Raising a lower bound a few Pauli strings at a time: 4 electrons in 6 orbitals of Zn(CO)(NH₂)⁺

Zn(CO)(NH₂)⁺, bent to 120°. Bond lengths in Å: C–O 1.15; Zn–N 1.78. We keep 4 electrons in 6 delocalized RHF/def2-SVP orbitals, named by their main parts, and freeze the other 48. Filled in the mean field: 1 = π(C–O), 2 = σ(Zn–N). Empty: 3 = π*(C–O) + p(Zn), 4 = sp(Zn) + σ*(Zn–N), 5 = π*(C–O) − p(Zn), 6 = sp(Zn) − σ*(Zn–N).

We keep only the states in which each of the orbital pairs (1, 3) and (2, 6) holds one up and one down electron. Orbitals 4 and 5 stay empty. Each electron is then a qubit, which is 0 in the first orbital of its pair and 1 in the second. Qubits 1 and 2 are the pairs' up electrons, and 3 and 4 their down electrons. Leaving out states can only raise the energy, so a lower bound for these qubits is not one for the whole active space. In Pauli strings, with rounded coefficients in millihartree and without its constant or any very small terms, H is defined as the average of this sum and its image under the exchange of qubits 1 ↔ 3 and 2 ↔ 4:
118 X1 − 511 Z1 − 72 X2 − 847 Z2 − 6 X1X2 − 6 X1Z2 − 6 Z1Z2 + 102 X1X3 − 105 X1Z3 + 46 Z1Z3 − 7 X1X4 − 7 X1Z4 + 6 Z1X4 − 3 Z1Z4 + 85 X2X4 + 66 X2Z4 + 35 Z2Z4

E₀ is the lowest eigenvalue of this H. Its energy is linear in the moments, the expectation values of Pauli strings. As H is real, we can take the state to be real, so that strings with an odd number of Y's have moment zero. We also average the state over the exchange, so that a string and its image have the same moment. Minimizing ⟨H⟩ over all values of the moments that meet a chosen set of necessary conditions is a semidefinite program, and gives a lower bound (the moment or sum-of-squares hierarchy, or bootstrap).

The conditions that we impose are:
- Box bounds: every moment is within ±1.
- The square O†O has ⟨O†O⟩ ≥ 0 for every real combination O of the operators in a chosen basis, so that their moment matrix ⟨A†B⟩ is positive semidefinite. The basis can hold 1 and any string on one or two qubits, times i if it has an odd number of Y's. Products follow from X² = Y² = Z² = 1, XY = iZ, YZ = iX and ZX = iY. A moment enters the program when it first appears in H or in a condition, so a larger basis can bring new unknowns. So we test a candidate on the known part of its matrix, leaving out the operators whose products with it are new moments.

This H is small enough to diagonalize, so we do that first. To make a trial state, we take the main kets of the exact lowest state, and optimize and round their amplitudes. This trial state, which we don't normalize, gives an upper bound. Its kets give the qubits in order, with Z = 1 on 0 and Z = −1 on 1.
ψ = 200|0000⟩ − 20|1010⟩ − 10|0101⟩ + 4|1000⟩ + 4|0010⟩ − |0100⟩ − |0001⟩ + |1111⟩
Its energy is U ≈ −1300.530, and its correlation energy, counted from its first ket, is 14.5. By the gap we mean U minus the lower bound, and by a gain or loss a rise or fall of the lower bound. We also use E₀ to judge our progress and decide when to stop.

We start with these operators in the basis:
Basis: 1
The bound is then −2028.

At each step we look for single operators or small groups that would rule out the current minimizer, and shortlist them, mainly by cheap estimates that use ψ. We try each candidate by solving again, and keep the one that raises the bound most per operator. Those that we show or work through are picked afterwards: the winner, and a sample that favours large gains and violations. Choices are made before rounding, and ties or very near ties are broken arbitrarily. Gains, losses and computed bounds follow from the rounded gaps, so a very small gain or loss shows as zero. Moments, matrix entries, weights and other diagnostics are each rounded from unrounded values, so they can disagree in the last digits, or show as zero when small. Numbers are computed in floating point unless they are called proved. Proved bounds are rounded outwards, and the windows between them come from the printed numbers, as do percentages. By the minimizer we mean the optimal moments, taken near their analytic centre if they aren't unique.

The dual solution is a certificate: it writes ⟨H⟩ as the bound plus nonnegative terms, such as weighted squares. A term's slack is its value in ψ, so the slacks add up to the gap and show where the bound, or ψ, falls short. In a tight certificate, an operator's square can therefore have a large weight only if the operator nearly annihilates ψ. A certificate's split into squares isn't unique, so squares that we quote in different places can come from different splits.

Step 1. The gap is 727. We try 22 candidates, and show 9.
(a) The minimizer has ⟨Z2Z4⟩ = −1 (1.00 in ψ), ⟨X1⟩ = −1 (0.04 in ψ; coefficient 118 in ⟨H⟩, counting every term with this moment), ⟨X1Z2⟩ = 1 (0.04 in ψ; coefficient −6 in ⟨H⟩), ⟨Z2⟩ = 1 and ⟨X1Z4⟩ = 1. For O = X3 − Z2X3 − X3Z4 + 1,
⟨O†O⟩ = 4 − 4⟨Z2⟩ + 2⟨X1⟩ + 2⟨Z2Z4⟩ − 2⟨X1Z4⟩ − 2⟨X1Z2⟩ = 4.00 − 4.00 − 2.00 − 2.00 − 2.00 − 2.00 = −8.00, against 1.9 in ψ.
Adding X3, Z2X3 and X3Z4 would constrain ⟨X1⟩, ⟨Z2Z4⟩, ⟨X1Z4⟩, ⟨X1Z2⟩ and ⟨Z2⟩, whose box-bound terms have slack 122 + 70 + 7 + 6 + 4 = 209. They gain 96, though none of them helps alone.
(b) The minimizer has ⟨X1Z3⟩ = 1 (0.04 in ψ; coefficient −105 in ⟨H⟩) and ⟨Z1⟩ = 1. For O = X1 − Z3 + 1,
⟨O†O⟩ = 3 − 2⟨X1Z3⟩ + 2⟨X1⟩ − 2⟨Z1⟩ = 3.00 − 2.00 − 2.00 − 2.00 = −3.00, against 1.0 in ψ.
Adding X1 and Z3 would constrain ⟨X1⟩, ⟨X1Z3⟩ and ⟨Z1⟩, whose box-bound terms have slack 122 + 100 + 11 = 233. They gain 207, though neither helps alone.
Gains from other candidates: Z1 and X3 → 207; X2 and Z4 → 132; X2, Z1X2 and X2X3 → 217; Z2, X1Z2 and Z2Z4 → 96; Z2 and Z2X4 → 132; X3 and Z1X3 → 207; Z3 and X1Z3 → 207.
We keep X1 and Z3.

Step 2. The gap is 520. We try 41 candidates, and show 12.
Terms with most slack, taking at most one from each block: 46(1 + ⟨Z1Z3⟩) has 92; 102(1 + ⟨X1X3⟩) has 82.
(a) The minimizer has ⟨X1⟩ = −0.61 (0.04 in ψ; coefficient 118 in ⟨H⟩) and ⟨X1X3⟩ = −1 (−0.20 in ψ; coefficient 102 in ⟨H⟩). For O = X1X3 + 0.8 X1 + 1,
⟨O†O⟩ = 2.64 + 3.2⟨X1⟩ + 2⟨X1X3⟩ = 2.64 − 1.95 − 2.00 = −1.31, against 2.4 in ψ.
Adding X1X3 would constrain ⟨X1X3⟩, whose box-bound term has slack 82. It gains 95.
(b) The minimizer has ⟨Z2Z4⟩ = −1 (1.00 in ψ), ⟨X1Z2⟩ = 1 (0.04 in ψ; coefficient −6 in ⟨H⟩), ⟨X1Z4⟩ = 1 (0.04 in ψ; coefficient −7 in ⟨H⟩) and ⟨Z2⟩ = 1. For O = Z2 + Z4 − 0.9 X1 − 0.9,
⟨O†O⟩ = 3.62 + 2⟨Z2Z4⟩ − 1.8⟨X1Z2⟩ − 3.6⟨Z2⟩ − 1.8⟨X1Z4⟩ + 1.62⟨X1⟩ = 3.62 − 2.00 − 1.80 − 3.60 − 1.80 − 0.99 = −6.57, against 2.0 in ψ.
Adding Z2 and Z4 would constrain ⟨Z2Z4⟩, ⟨X1Z4⟩, ⟨X1Z2⟩ and ⟨Z2⟩, whose box-bound terms have slack 70 + 7 + 6 + 4 = 87. They gain 88, and separately they gain 9 and 10.
Gains from other candidates: Z1 → 94; X2 → 21; Z2, Z4 and X2Z4 → 221; X4 → 10; iY1Z2 → 5; iX1Y3 → 90; Z1Z3 → 87; X1X4 → 10; iZ2Y3 → 7; X3X4 → 5.
We keep X1X3. The new certificate has X1X3 in the square of Z3 − 0.2 X1X3 − 0.19 X1 − 0.92, with weight 276, and its cross terms with X1X3 supply all of the coefficient 102 of ⟨X1X3⟩ in ⟨H⟩.

Step 3. The gap is 425. We try 41 candidates, and show 12.
(a) The minimizer has ⟨Z1Z3⟩ = −1 (1.00 in ψ) and ⟨Z1⟩ = 0.94. For O = Z3 − Z1Z3 − 1,
⟨O†O⟩ = 3 − 4⟨Z1⟩ + 2⟨Z1Z3⟩ = 3.00 − 3.76 − 2.00 = −2.76, against 1.1 in ψ.
Adding Z1Z3 would bring in the new moment ⟨Y1Y3⟩, and constrain ⟨Z1Z3⟩, whose box-bound term has slack 92. It gains 88.
(b) The minimizer has ⟨X1Z4⟩ = 1 (0.04 in ψ; coefficient −7 in ⟨H⟩), ⟨X1⟩ = 0.43 and ⟨Z2⟩ = 1. For O = Z4 − 0.6 X1 − 0.6,
⟨O†O⟩ = 1.72 − 1.2⟨X1Z4⟩ − 1.2⟨Z2⟩ + 0.72⟨X1⟩ = 1.72 − 1.20 − 1.20 + 0.31 = −0.37, against 0.51 in ψ.
Adding Z4 would bring in the new moment ⟨X1Z2X3⟩, and constrain ⟨X1Z4⟩ and ⟨Z2⟩, whose box-bound terms have slack 7 + 4 = 11. It gains 3.
Gains from other candidates: Z1 → 88; X2 → 14; X1Z2 → 6; iY1Z2 → 3; iX1Y3 → 2; Z1X3 → 3; iY1X4 → 3; X2Z3 → 12; iZ2Y3 → 6; Z3Z4 → 0.
We keep Z1Z3. To see why Z1Z3 and Z3 go together, note that Z1Z3|0000⟩ = Z3|0000⟩. So this ket of ψ is annihilated by Z1Z3 − Z3. Its square averages to 0.041 in ψ, against 1.0 for Z1Z3 alone. The new certificate has Z1Z3 in the square of Z3 − 0.49 Z1Z3 − 0.17 X1 − 0.56, with weight 84.

Step 4. The gap is 337. We try 43 candidates, and show 12.
Terms with most slack: 85(1 + ⟨X2X4⟩) has 77; 72(1 − ⟨X2⟩) has 73.
(a) The minimizer has ⟨X2⟩ = 1 (−0.01 in ψ; coefficient −72 in ⟨H⟩), ⟨X2Z4⟩ = −1 (−0.01 in ψ; coefficient 66 in ⟨H⟩), ⟨X2X4⟩ = −1 (−0.10 in ψ; coefficient 85 in ⟨H⟩) and ⟨Z2⟩ = 1. For O = X4 + 0.8 Z2 − 0.8 X2X4 − 1,
⟨O†O⟩ = 3.28 + 1.6⟨X2Z4⟩ − 3.6⟨X2⟩ − 1.6⟨Z2⟩ + 1.6⟨X2X4⟩ = 3.28 − 1.60 − 3.60 − 1.60 − 1.60 = −5.12, against 1.5 in ψ.
Adding Z2, X4 and X2X4 would bring in 9 new moments, and constrain ⟨X2X4⟩, ⟨X2⟩, ⟨X2Z4⟩, ⟨X1X4⟩ and 2 more, whose box-bound terms have slack 77 + 73 + 65 + 7 + 10 = 232. They gain 223, and separately they gain 6, 7 and 0.
(b) The minimizer has ⟨Z1X4⟩ = −1 (−0.01 in ψ; coefficient 6 in ⟨H⟩) and ⟨Z1⟩ = 0.93. For O = X2 + Z3 − 1,
⟨O†O⟩ = 3 + 2⟨Z1X4⟩ − 2⟨X2⟩ − 2⟨Z1⟩ = 3.00 − 2.00 − 2.00 − 1.86 = −2.86, against 1.0 in ψ.
Adding X2 would bring in the new moments ⟨X1X2X3⟩ and ⟨Z1X2Z3⟩, and constrain ⟨X2⟩, ⟨X1X2⟩ and ⟨Z1X4⟩, whose box-bound terms have slack 73 + 6 + 6 = 85. It gains 17. The new minimizer satisfies this square mainly by moving ⟨Z1X4⟩ from −1 to 0.94.
Gains from other candidates: Z1 → 2; X2 and X2Z3 → 17; Z2, X4 and Z2Z4 → 211; Z2, Z4 and X2Z4 → 217; Z2, Z4 and Z2X4 → 217; X1Z3 → 11; X1Z4 → 13; iY1X4 → 1; Z2Z3 → 0; X3X4 → 10.
We keep Z2, X4 and X2X4. Note that Z2|0000⟩ = |0000⟩. So this ket of ψ is annihilated by Z2 − 1. Its square averages to 0.010 in ψ, against 1.0 for Z2 alone. The new certificate has Z2 in the square of Z2 − 0.1 X2X4 + 0.08 X4 − 1 + …, with weight 424, and its cross terms with Z2 supply all of the coefficient 66 of ⟨X2Z4⟩ in ⟨H⟩.

Step 5. The gap is 114.3. We try 50 candidates, and show 8.
(a) The minimizer has ⟨Z2Z4⟩ = −1 (1.00 in ψ) and ⟨Z2⟩ = 0.99. For O = Z2 + Z4 − 1,
⟨O†O⟩ = 3 + 2⟨Z2Z4⟩ − 4⟨Z2⟩ = 3.00 − 2.00 − 3.96 = −2.96, against 1.0 in ψ.
Adding Z4 would constrain ⟨Z2Z4⟩, ⟨X1Z4⟩ and ⟨Z1Z2⟩, whose box-bound terms have slack 70 + 7 + 0 = 77. It gains 76.2.
(b) The minimizer has ⟨X1Z4⟩ = 1 (0.04 in ψ; coefficient −7 in ⟨H⟩) and ⟨X1⟩ = −0.02. For O = X1Z2 − 0.7 X1 − 0.7 X1X3,
⟨O†O⟩ = 1.98 − 1.4⟨Z2⟩ − 1.4⟨X1Z4⟩ + 0.98⟨X1⟩ = 1.98 − 1.39 − 1.40 − 0.02 = −0.83, against 0.57 in ψ.
Adding X1Z2 would bring in the new moments ⟨X1Z2Z3⟩ and ⟨X1Z2X4⟩, and constrain ⟨X1Z4⟩, whose box-bound term has slack 7. It gains 8.8.
Gains from other candidates: Z1X2 → 6.1; X1Z3 → 10.7; iY2X4 → 0.2; Z2X4 and iZ2Y4 → 76.3; iZ2Y4 → 8.2; Z2Z4 → 69.0.
We keep Z4. Note that Z4|0000⟩ = |0000⟩. So this ket of ψ is annihilated by Z4 − 1. Its square averages to 0.010 in ψ, against 1.0 for Z4 alone. The new certificate has Z4 in the square of Z4 + 0.32 Z2 − 0.06 X1 − 1.13 + …, with weight 55, and its cross terms with Z4 supply all of the coefficient −7 of ⟨X1Z4⟩ in ⟨H⟩.

Step 6. The gap is 38.1. We try 50 candidates, and show 11.
Terms with most slack: the square of Z3 + 0.32 Z2 − 0.3 X1 − 1.21 + … with weight 150 has 15; 6.0(1 − ⟨X1X2⟩) has 6; 6.0(1 + ⟨Z1X4⟩) has 6.
(a) The minimizer has ⟨X1X4⟩ = 0.99 (0.00 in ψ; coefficient −7 in ⟨H⟩) and ⟨Z1⟩ = 0.93. For O = X1 + 0.7 iY1 − 0.7 X4,
⟨O†O⟩ = 1.98 − 1.4⟨Z1⟩ − 1.4⟨X1X4⟩ = 1.98 − 1.30 − 1.39 = −0.71, against 0.61 in ψ.
Adding iY1 gains 15.3.
(b) The minimizer has ⟨X1X2⟩ = 1 (0.00 in ψ; coefficient −6 in ⟨H⟩), ⟨Z1X4⟩ = −1 (−0.01 in ψ; coefficient 6 in ⟨H⟩) and ⟨X1Z3⟩ = 0.21. For O = Z1X2 − 0.8 iY1 + 0.8 Z1Z3,
⟨O†O⟩ = 2.28 − 1.6⟨X1X2⟩ + 1.6⟨Z1X4⟩ − 1.28⟨X1Z3⟩ = 2.28 − 1.60 − 1.60 − 0.27 = −1.19, against 2.2 in ψ.
Adding iY1 and Z1X2 would bring in the new moment ⟨Z1X2Z4⟩. They gain 26.5, and separately they gain 15.3 and 7.6.
Gains from other candidates: X2 → 11.3; iY4 and X3Z4 → 14.9; X1X2 → 10.1; X1X4 → 10.0; iY1X4 → 3.7; iY1Z4 → 2.7; X2X3 → 10.9; iY2Z3 → 5.8; X3X4 → 10.0.
We keep iY1. Note that iY1|0000⟩ = −X1|0000⟩. So this ket of ψ is annihilated by iY1 + X1. Its square averages to 0.041 in ψ, against 1.0 for iY1 alone. The new certificate has iY1 in the square of Z3 − 0.53 X1 − 0.53 iY1 − 0.4 X1X3 + 0.11 Z1Z3 − 1.32 + …, with weight 63, and its cross terms with iY1 supply −34 of the coefficient −105 of ⟨X1Z3⟩ in ⟨H⟩.

Step 7. The gap is 22.77. We try 51 candidates, and show 10.
Terms with most slack: the square of Z4 + 0.98 Z1Z3 − 0.76 iY1 − 1.68 + … with weight 15 has 6; 6.0(1 − ⟨X1X2⟩) has 6; 6.0(1 + ⟨Z1X4⟩) has 6.
(a) The minimizer has ⟨Z1X4⟩ = −1 (−0.01 in ψ; coefficient 6 in ⟨H⟩) and ⟨Z2⟩ = 0.99. For O = iY4 + 0.7 X4 + 0.7 Z1Z4,
⟨O†O⟩ = 1.98 − 1.4⟨Z2⟩ + 1.4⟨Z1X4⟩ = 1.98 − 1.39 − 1.40 = −0.81, against 0.57 in ψ.
Adding iY4 and Z1Z4 would bring in the new moments ⟨Y1Y4⟩ and ⟨Z1Z2Z4⟩, and constrain ⟨Z1X4⟩, whose box-bound term has slack 5.9. They gain 15.36, and separately they gain 4.07 and 5.36.
(b) The minimizer has ⟨Z1Z4⟩ = 0.97. For O = Z1 + 0.7 X4 − 0.7 Z4,
⟨O†O⟩ = 1.98 + 1.4⟨Z1X4⟩ − 1.4⟨Z1Z4⟩ = 1.98 − 1.40 − 1.36 = −0.78, against 0.60 in ψ.
Adding Z1 would constrain ⟨Z1X4⟩, whose box-bound term has slack 5.9. It gains 11.43.
Gains from other candidates: Z1 and iY1X2 → 17.26; X2 → 11.06; iY4 → 4.07; Z1X2 → 11.13; Y1Y3 → 6.23; iZ1Y4 → 7.03; iX3Y4 → 5.61; Z3X4 → 5.65.
We keep Z1. Note that Z1|0000⟩ = |0000⟩. So this ket of ψ is annihilated by Z1 − 1. Its square averages to 0.041 in ψ, against 1.0 for Z1 alone. The new certificate has Z1 in the square of Z1 + 0.43 Z4 + 0.03 X4 − 1.68 + …, with weight 111, and its cross terms with Z1 supply all of the coefficient 6 of ⟨Z1X4⟩ in ⟨H⟩.

In tables, O combines the new operators, and perhaps some already in the basis, so that its square has a negative average at the minimizer.

Step 8. The gap is 11.34. We try 50 candidates, and show 8.
Terms with most slack: 6.0(1 − ⟨X1X2⟩) has 6.0; the square of Z2 + 0.13 X4 + 0.12 Z1 − 1.06 + … with weight 254 has 4.4.
The off-diagonal moments that lower the minimizer's energy most, relative to ψ, are ⟨X2Z4⟩ = −0.17 (−0.01 in ψ; coefficient 66 in ⟨H⟩), ⟨X1X2⟩ = 1 (0.00 in ψ; coefficient −6 in ⟨H⟩), ⟨X1⟩ = 0.008 (0.036 in ψ; coefficient 118 in ⟨H⟩) and ⟨X1X3⟩ = −0.215 (−0.197 in ψ; coefficient 102 in ⟨H⟩).
add | O | ⟨O†O⟩ | in ψ | gain
X1X2 | X1X2 + Z1Z3 − 1.4 | −1.6 | 1.2 | 6.10
iY1X2 | Z1 − 0.7 Z3 − 0.7 iY1X2 | −0.82 | 0.58 | 5.83
Z1X2 | iY1 + 0.7 X1 − 0.7 Z1X2 | −0.79 | 0.61 | 6.41
iY1X3 | X1X3 + 0.9 iY1X3 − 0.5 X2X4 | −0.29 | 0.28 | 0.66
Z2Z3 | Z1Z3 − Z2Z3 + 0.2 X1X3 | −0.026 | 0.012 | 0.28
iY2X4 | X2X4 + 0.9 iY2X4 − 0.5 X1X3 | −0.32 | 0.25 | 0.62
X3X4 | Z1Z3 + X3X4 − 1.4 | −1.6 | 1.2 | 6.25
iX3Y4 | Z4 − 0.7 iX3Y4 − 0.7 | −0.81 | 0.59 | 5.84
We keep Z1X2. The new certificate has Z1X2 in the square of Z2 − 0.88 Z1Z3 + 0.84 iY1 − 0.14 Z1X2 + …, with weight 25, and its cross terms with Z1X2 supply all of the coefficient −6 of ⟨X1X2⟩ in ⟨H⟩.

If a square averages to −v at the minimizer, forcing it up to zero should raise the bound by about kv²/2, where k is its stiffness. A new operator often gains more than that, since it allows other squares too. One extra solve gives the stiffness of every square: 1/k = gᵀ(∇²Φ)⁻¹g, where g is the gradient of that average with respect to the independent moments, and Φ = −μ Σ log det is the interior-point solver's barrier, summed over the blocks and scalar inequalities, at the central path's point with μ = gap/200. These estimates can be a poor guide, so we leave them out at steps where box bounds account for much of the gap, and out of a step's table, or its set of worked examples, if that has an estimate far above the gap.

Step 9. The gap is 4.93. We try 51 candidates, and show 13.
(a) The minimizer has ⟨X2Z4⟩ = −0.09 (−0.01 in ψ; coefficient 66 in ⟨H⟩), ⟨Z1X2Z3⟩ = 0.04 (−0.01 in ψ; coefficient 0 in ⟨H⟩), ⟨Z2Z4⟩ = 0.99 and ⟨Z1Z2Z3⟩ = 0.98. For O = X4 + 0.9 Z2 − 0.9 Z1Z3 + 0.9 iZ2Y4,
⟨O†O⟩ = 3.43 + 1.8⟨X2Z4⟩ − 1.8⟨Z1X2Z3⟩ − 1.8⟨Z2Z4⟩ − 1.62⟨Z1Z2Z3⟩ = 3.43 − 0.16 − 0.07 − 1.78 − 1.59 = −0.17, against 0.019 in ψ.
Adding iZ2Y4 would bring in the new moments ⟨Y1Z2Y4⟩ and ⟨Z1Y2Y4⟩, and give the enlarged matrix the lowest eigenvalue −0.10, whose eigenvector's square has stiffness 72, which suggests a gain of 0.36. It gains 3.74.
(b) The minimizer has ⟨Z1Z2⟩ = 0.990 (0.974 in ψ) and ⟨X1X3⟩ = −0.217. For O = Z1Z2 − 0.2 X1X3 − 1,
⟨O†O⟩ = 2.04 − 2⟨Z1Z2⟩ + 0.4⟨X1X3⟩ = 2.040 − 1.980 − 0.087 = −0.027, against 0.012 in ψ.
Adding Z1Z2 would bring in the new moments ⟨Z1Z2X4⟩ and ⟨Z1Z2Z4⟩, and give eigenvalue −0.066 and stiffness 3.0, so we expect 0.01. It gains 0.25. The new minimizer satisfies this square mainly by moving ⟨Z1Z2⟩ from 0.990 to 0.970.
Gains from other candidates: X2 and Z3X4 → 0.66; iY2 → 0.48; iY3 and Z1X3 → 1.75; X1X2 → 0.32; iX1Y3 → 0.37; iY1X3 → 0.44; iZ1Y4 → 2.96; Z1Z4 → 0.29; iX2Y3 → 0.38; iY2X4 → 0.41; Z2X4 → 2.69.
We keep iZ2Y4.

Step 10. The gap is 1.188. We try 50 candidates, and show 10.
Terms with most slack: the square of Z3 − 0.56 iY1 − 0.55 X1 − 1.33 + … with weight 45 has 0.84.
add | lowest eigenvector of the enlarged matrix | eigenvalue −v | eigenvector's square in ψ | k | kv²/2 | gain
X3 | 0.6 X4 + 0.6 iZ2Y4 − 0.4 X1 − 0.2 X3 + … | −0.033 | 0.017 | 2300 | 1.3 | 0.862
X3, X3Z4 | 0.6 X3 − 0.5 X3Z4 + 0.5 X1 + 0.4 iY1 + … | −0.058 | 0.025 | 480 | 0.81 | 1.056
X1X2 | 0.3 Z1 + 0.3 Z2 + 0.2 X1X2 − 0.9 + … | −0.029 | 0.029 | 1400 | 0.59 | 0.707
Z1Z2 | 0.7 Z1Z2 − 0.4 X1X3 − 0.4 Z1Z3 + 0.3 X2X4 + … | −0.046 | 0.24 | 12 | 0.013 | 0.212
iX1Y3 | 0.7 X1X3 + 0.5 iX1Y3 − 0.5 X2X4 + 0.1 Z3 + … | −0.38 | 0.28 | 1.8 | 0.13 | 0.180
X1Z3 | 0.8 iY1 + 0.6 X1Z3 + 0.2 X1 − 0.1 Z1X2 + … | −0.021 | 0.024 | 2100 | 0.46 | 0.554
iY1X3 | 0.7 X1X3 + 0.5 iY1X3 − 0.5 X2X4 + 0.1 Z1 + … | −0.38 | 0.28 | 1.8 | 0.13 | 0.206
Z1X3 | 0.7 iY1 + 0.7 X1 + 0.1 Z1X3 − 0.1 Z1X2 + … | −0.020 | 0.020 | 2700 | 0.54 | 0.782
X2X3, Y2Y3 | 0.6 X2X3 + 0.6 Y2Y3 + 0.4 Z3 − 0.4 Z1Z3 + … | −0.027 | 0.024 | 1600 | 0.58 | 0.627
iX3Y4 | 0.9 Z4 − 0.3 Z2 − 0.3 Z1 − 0.2 iX3Y4 + … | −0.027 | 0.033 | 1200 | 0.44 | 0.521
We keep X3. The new certificate has X3 in the square of X1 + 0.99 iY1 + 0.2 X3 + 0.39 + …, with weight 168, and its cross terms with X3 supply 66 of the coefficient 102 of ⟨X1X3⟩ in ⟨H⟩.

Step 11. The gap is 0.326. We try 50 candidates, and show 8.
Terms with most slack: the square of X4 + iZ2Y4 − 0.53 Z4 + 0.5 X1 + … with weight 5.9 has 0.20.
add | O | ⟨O†O⟩ | in ψ | gain
X2 | X2 − Z1X2 − 0.7 X1 − 0.7 iY1 − 0.3 X3 + 0.2 X4 | −0.054 | 0.11 | 0.097
iY1X2 | X1X3 − X2X4 + 0.1 Z1 − 0.1 iY1X2 | −0.010 | 2.0 | 0.014
iX1Y3 | X1X3 + 0.7 iX1Y3 − 0.7 X2X4 | −0.78 | 0.58 | 0.193
iY1X3 | X1X3 + 0.7 iY1X3 − 0.7 X2X4 | −0.78 | 0.58 | 0.194
iY1Z3 | X1 + iY1Z3 − 0.9 X1X3 + 0.8 X2X4 | −0.033 | 1.4 | 0.052
Z1Z4 | Z1Z3 + 0.9 X1X3 − 0.9 Z1Z4 − 0.8 X2X4 | −0.16 | 1.3 | 0.195
Z2X3 | X3 + 0.9 X1 + 0.9 iY1 − 0.9 Z2X3 | −0.14 | 0.015 | 0.210
Z2Z3 | Z1Z3 + 0.9 X1X3 − 0.9 Z2Z3 − 0.8 X2X4 | −0.16 | 1.3 | 0.206
We keep Z2X3.

Step 12. The gap is 0.116. We try 51 candidates, and show 9.
Terms with most slack: the square of X1 + 0.98 iY1 − 0.67 X4 + 1.23 + … with weight 75 has 0.056.
add | eigenvector | −v | in ψ | k | kv²/2 | gain
X2, Z1X3 | 0.5 Z1X3 − 0.5 X3 + 0.5 X2 − 0.5 Z1X2 + … | −0.072 | 0.0091 | 18 | 0.047 | 0.047
X1Z3 | 0.6 X1Z3 + 0.5 X4 + 0.5 iZ2Y4 + 0.3 iY1 + … | −0.049 | 0.0006 | 49 | 0.059 | 0.039
iY1X3 | 0.5 X1X3 + 0.5 iY1X3 − 0.4 Z3 − 0.4 Z1Z3 + … | −0.0010 | 0.00001 | 2300 | 0.001 | 0.003
Z1X3 | 0.7 X3 − 0.6 Z1X3 − 0.2 iY1 − 0.1 Z2X3 + … | −0.0035 | 0.0038 | 2000 | 0.012 | 0.036
X1X4 | 0.9 Z3 − 0.2 Z4 + 0.07 X1X4 − 0.4 + … | −0.0042 | 0.0045 | 1300 | 0.011 | 0.047
X1X4, iX1Y4, Z3Z4 | 0.5 X1X4 + 0.5 iX1Y4 + 0.4 Z3Z4 − 0.4 + … | −0.056 | 0.0027 | 36 | 0.056 | 0.061
X2X3 | 0.9 Z1 − 0.2 Z2 + 0.07 X2X3 − 0.4 + … | −0.0043 | 0.0045 | 1300 | 0.012 | 0.054
Z2Z3 | 0.6 Z2Z3 + 0.5 X4 + 0.5 iZ2Y4 − 0.2 + … | −0.0054 | 0.00031 | 710 | 0.010 | 0.009
Z3X4 | 0.6 X1 + 0.5 iY1 + 0.4 Z3X4 − 0.4 X4 + … | −0.034 | 0.0086 | 68 | 0.039 | 0.043
We keep X2X3.

With 15 operators added, the bound is −1300.592 and the gap is 0.062. We stop here, because little is left to gain in this way.

Putting every allowed operator into the basis would leave a gap of 0.030.

To see which of the first 11 choices still matter, we take each out of the final basis in turn:
operators | gain when added | loss if removed now
X1, Z3 | 207 | 14.62
X1X3 | 95 | 2.525
Z1Z3 | 88 | 0.001
Z2, X4, X2X4 | 223 | 161.3
Z4 | 76.2 | 70.0
iY1 | 15.3 | 14.19
Z1 | 11.43 | 5.85
Z1X2 | 6.41 | 0.065
iZ2Y4 | 3.74 | 3.05
X3 | 0.862 | 0.771
Z2X3 | 0.210 | 0.188

The sum-of-squares certificate for the conditions that we chose, rounded to rational numbers and verified in exact arithmetic, proves E₀ ≥ −1300.592. These are some of its main squares:
weight | operator | slack
219 | Z2 + 0.26 Z4 − 0.13 X2X4 − 1.51 + … | 0.015
159 | X1 + 0.98 iY1 − 0.27 Z3 + 0.26 + … | 0.030
80 | Z4 − 0.45 Z3 − 0.42 Z1 + 0.22 iZ2Y4 + … | 0.008
34 | X4 + iZ2Y4 + 0.25 Z1 − 0.36 + … | 0.007
5.2 | Z1 + 0.55 Z3 − 0.32 X1X3 − 1.45 + … | 0.001

With the trial state, we have proved −1300.592 ≤ E₀ ≤ −1300.529, a window of 0.063, or 0.43% of ψ's correlation energy. Our earlier diagonalization gave E₀ ≈ −1300.560, so the lower bound is off by 0.032 and the upper by 0.031.